Handy–Bessis bounds for a linear rotor in the potential 30 cos θ − 25 cos⁴θ, with M = 0

A linear rigid rotor at an angle θ to a field has H = J² + V, with V = 30 cos θ − 25 cos⁴θ, in units of its rotational constant. Its angular momentum about the field is M = 0, and J is not truncated. Bound the lowest level of this sector, E₀.

Bounds, including derived ones, are rounded outwards (lower ones down, upper ones up). Widths and widening factors come from the printed numbers.

Let z = cos θ, with a prime for d/dz. The lowest state has no node, so μₜ = ∫zᵗψ dz are the moments of a positive measure. For a test function h, (H − E)h = R with
  R = (z² − 1)h″ + 2zh′ + (−25z⁴ + 30z − E)h.
At E = E₀, ∫Rψ dz = 0. Taking h = zᵗ gives
  −25μₜ₊₄ + 30μₜ₊₁ + [t(t + 1) − E]μₜ − t(t − 1)μₜ₋₂ = 0
With μ₀ = 1, in terms of E, μ₁, μ₂ and μ₃,
  μ₄ = −0.04E + 1.2μ₁
  μ₅ = 0.08μ₁ − 0.04Eμ₁ + 1.2μ₂
  μ₆ = −0.08 + 0.24μ₂ − 0.04Eμ₂ + 1.2μ₃
  μ₇ = −0.048E + 1.2μ₁ + 0.48μ₃ − 0.04Eμ₃

Their Hankel matrix must be positive, also when weighted by 1 − z². For instance,
  μ₂μ₄ − μ₃² = −0.04Eμ₂ + 1.2μ₁μ₂ − μ₃² ≥ 0
  μ₄μ₆ − μ₅² = (2E − 60μ₁ − 6Eμ₂ + E²μ₂ − 30Eμ₃ − 4μ₁² + 4Eμ₁² − E²μ₁² + 60μ₁μ₂ + 30Eμ₁μ₂ + 900μ₁μ₃ − 900μ₂²)/625 ≥ 0
Where that fails, some h has R > 0, which the integral above forbids at E₀. At E = −50,
  h = z² + z + 0.35
  h′ = 2z + 1
  h″ = 2
  R = −25z⁶ − 25z⁵ − 8.75z⁴ + 30z³ + 86z² + 62.5z + 15.5
R is positive for −1 < z < 1. As h > 0 too, the local energy E + R/h exceeds E, and E₀ > −50 (Barta).
At E = −40.65,
  h = z⁸ + 2z⁷ + z⁶ − 0.7z⁵ − 0.7z⁴ − 0.04z³ + 0.173z² + 0.076z + 0.0149
  h′ = 8z⁷ + 14z⁶ + 6z⁵ − 3.5z⁴ − 2.8z³ − 0.12z² + 0.346z + 0.076
  h″ = 56z⁶ + 84z⁵ + 30z⁴ − 14z³ − 8.4z² − 0.24z + 0.346
  R = −25z¹² − 50z¹¹ − 25z¹⁰ + 47.5z⁹ + 190.15z⁸ + 224.3z⁷ + 1.325z⁶ − 156.355z⁵ − 74.0275z⁴ + 17.084z³ + 18.75045z² + 3.9284z + 0.259685
R is positive for −1 < z < 1, with minimum 1.9×10⁻⁴ at z ≈ −0.905. Also h > 0, so E₀ > −40.65.
At E = −36,
  h = −z⁴ + 2z² + 1.8z + 0.524
  h′ = −4z³ + 4z + 1.8
  h″ = −12z² + 4
  R = 25z⁸ − 50z⁶ − 75z⁵ − 69.1z⁴ + 60z³ + 150z² + 84.12z + 14.864
R is positive for −1 < z < 1, with minimum 0.021 at z ≈ −0.876. Here h changes sign at z ≈ −0.710. Kept only where h < 0, so that hR < 0, the test function is a trial state of energy below E, so E₀ < −36.
At E = −40.43,
  h = −z⁸ − z⁷ + z⁶ + 2z⁵ + 0.7z⁴ − 0.1z³ − 0.05z² + 0.056z + 0.0204
  h′ = −8z⁷ − 7z⁶ + 6z⁵ + 10z⁴ + 2.8z³ − 0.3z² − 0.1z + 0.056
  h″ = −56z⁶ − 42z⁵ + 30z⁴ + 40z³ + 8.4z² − 0.6z − 0.1
  R = 25z¹² + 25z¹¹ − 25z¹⁰ − 80z⁹ − 159.93z⁸ − 63.93z⁷ + 199.68z⁶ + 202.46z⁵ + 8.791z⁴ − 46.743z³ − 9.0415z² + 3.58808z + 0.924772
R is positive for −1 < z < 1, with minimum 2.0×10⁻⁴ at z ≈ −0.764. Here h changes sign at z ≈ −0.377, so E₀ < −40.43.
The table has the best bounds found as more moments are used, each with an exactly checked h. Diagonalization guides the search for E. The interval's width is relative to the first excitation energy in this sector, E₁ − E₀ ≈ 23.9.

moments up to | matrix size | E₀ | width | seconds
z⁴ | 3 | [−56, 16] | 3.0 | 0.02
z⁶ | 4 | [−47, −15] | 1.3 | 0.03
z⁸ | 5 | [−42.6, −37.0] | 0.23 | 0.03
z¹⁰ | 6 | [−40.99, −39.9] | 0.046 | 0.03
z¹² | 7 | [−40.63, −40.46] | 0.0071 | 0.04
z¹⁴ | 8 | [−40.559, −40.538] | 8.8×10⁻⁴ | 0.05
z¹⁶ | 9 | [−40.5501, −40.5476] | 1.0×10⁻⁴ | 0.05
z²⁰ | 11 | [−40.548875, −40.548853] | 9.2×10⁻⁷ | 0.09
z²⁴ | 13 | [−40.5488640, −40.5488638] | 8.4×10⁻⁹ | 0.1

With moments up to z¹⁰: leaving out the matrix weighted by 1 − z² widens the interval to [−88, −38.6], by a factor of 45.

Let E* be the lowest level for M = 1. With test functions (1 − z²)^(1/2) h,
  R = (z² − 1)h″ + 4zh′ + (−25z⁴ + 30z + 2 − E)h
  −25μₜ₊₄ + 30μₜ₊₁ + [(t + 1)(t + 2) − E]μₜ − t(t − 1)μₜ₋₂ = 0
  μ₄ = 0.08 − 0.04E + 1.2μ₁
  μ₅ = 0.24μ₁ − 0.04Eμ₁ + 1.2μ₂
  μ₆ = −0.08 + 0.48μ₂ − 0.04Eμ₂ + 1.2μ₃
At E = −33,
  h = z⁴ + 2z³ + 1.7z² + 0.74z + 0.17
  h′ = 4z³ + 6z² + 3.4z + 0.74
  h″ = 12z² + 12z + 3.4
  R = −25z⁸ − 50z⁷ − 42.5z⁶ + 11.5z⁵ + 118.75z⁴ + 157z³ + 86.7z² + 21.96z + 2.55
R is positive for −1 < z < 1. Also h > 0, so E* > −33.
At E = −25.5,
  h = −z⁶ + z⁴ + z³ + 0.3z² + 0.13z + 0.034
  h′ = −6z⁵ + 4z³ + 3z² + 0.6z + 0.13
  h″ = −30z⁴ + 12z² + 6z + 0.6
  R = 25z¹⁰ − 25z⁸ − 55z⁷ − 89z⁶ + 26.75z⁵ + 114.65z⁴ + 54.5z³ + 3.15z² − 0.885z + 0.335
R is positive for −1 < z < 1, with minimum 0.026 at z ≈ −0.827. Here h changes sign at z ≈ −0.318, so E* < −25.5.
Moments up to z²⁴ put E* in [−26.8474526, −26.8474523], and E* − E₀ in [13.7014112, 13.7014117].